The transverse-field Ising model on an 8-site fragment of the face-centred cubic lattice, at Γ = 2

With Pauli matrices on 8 sites, H = C − Γ Σ Xᵢ and C = Σ J ZᵢZⱼ over 9 bonds:
J = 1 on 1–2, 1–4, 2–3, 2–5, 3–5, 4–7, 4–8, 6–7, 7–8
Bound the lowest energy E₀.

Bounds are rounded outwards (lower ones down, upper ones up), and the values g(b) are rounded down before they are summed. Errors come from the printed bounds.

C is least, −5, in 18 configurations, such as {2,4,6} down, which frustrates 3–5, 7–8. So −5 − 8×2 = −21 ≤ E₀ ≤ −16, the energy with every X = 1. Give each site half of its bonds' energy, of size at most ½Σ|J|. Xᵢ anticommutes with that, so E₀ ≥ −√(2² + 0.5²) − 4×√(2² + 1²) − 3×√(2² + 1.5²) ≥ −18.506.

No off-diagonal element is positive, so E₀ ≥ min Hψ/ψ over configurations, for any ψ > 0 (Barta). Take ψ = r^(C/2) with r = 0.802. If flipping site i raises C by 2bᵢ, then Hψ/ψ = Σ g(bᵢ) with g(b) = −b/2 − 2×0.802ᵇ, which is at least −2.532 at b = 3, −2.287 at 2, −2.104 at 1, −2 at 0, −1.994 at −1, −2.11 at −2, −2.378 at −3. The worst configuration at each value of C:
C | configurations | down spins of the worst | Hψ/ψ
−5 | 18 | {2,4,6} | 2g(3) + g(2) + 2g(1) + 3g(0) ≥ −17.559
−3 | 54 | {2,4} | 2g(3) + g(2) + 3g(0) + 2g(−1) ≥ −17.339
−1 | 66 | {2…6} | g(3) + g(2) + 2g(1) + g(0) + g(−1) + 2g(−2) ≥ −17.241
1 | 54 | {4,6} | g(3) + 2g(1) + 2g(0) + 2g(−2) + g(−3) ≥ −17.338
3 | 38 | {2} | g(3) + 3g(0) + g(−1) + g(−2) + 2g(−3) ≥ −17.392
5 | 18 | {3} | g(2) + g(0) + 2g(−1) + 2g(−2) + 2g(−3) ≥ −17.251
7 | 6 | {6} | g(1) + g(−1) + 4g(−2) + 2g(−3) ≥ −17.294
9 | 2 | {} | g(−1) + 4g(−2) + 3g(−3) ≥ −17.568
So Barta's bound is E₀ ≥ −17.568.

The eigenvector certifies −16.96935 ≤ E₀ ≤ −16.96934. It has mean X ≈ 0.95, and weight ≈ 0.20 on the 18 minima of C. Optimized Barta and Rayleigh bounds, with sizes counted after symmetry, and errors from that upper end relative to the 0.96934 that it gains below −16:
  log ψ ∝ C (1 parameter): −17.559 (61%) and −16.957 (1.3%)
  a weight per bond (8 parameters): −17.313 (35%) and −16.9611 (0.85%)
  + ZᵢZⱼ at distance 2 (14 parameters): −17.045 (7.8%) and −16.96898 (0.037%)
  + all ZᵢZⱼ (22 parameters): −17.009 (4.1%) and −16.96927 (<0.01%)
  + any function of each bᵢ (25 parameters): −16.983 (1.4%) and −16.96933 (<0.01%)
Minimizing ⟨H⟩ subject only to ⟨O†O⟩ ≥ 0 needs no enumeration. It gives −17.004 (3.6%; 73 moments) with O spanned by 1 and single Paulis, −17.004 (3.6%; 133 moments) with bond ZZ too and −16.96938 (<0.01%; 634 moments, 0.3 s) with all bond strings.

The two simple lower bounds at other fields, each retuned, with wC shared out among the sites and the rest bounded by C's minimum:
Γ | w | anticommutation ≥ | r | Barta ≥ | E₀ ≤
0.25 | 0.15 | −6.69 | 0.44 | −6.07 | −5.73
1 | 0.55 | −11.75 | 0.683 | −10.47 | −9.72
3 | 1 | −25.76 | 0.8572 | −25.13 | −24.67
10 | 1 | −80.55 | 0.9522 | −80.38 | −80.21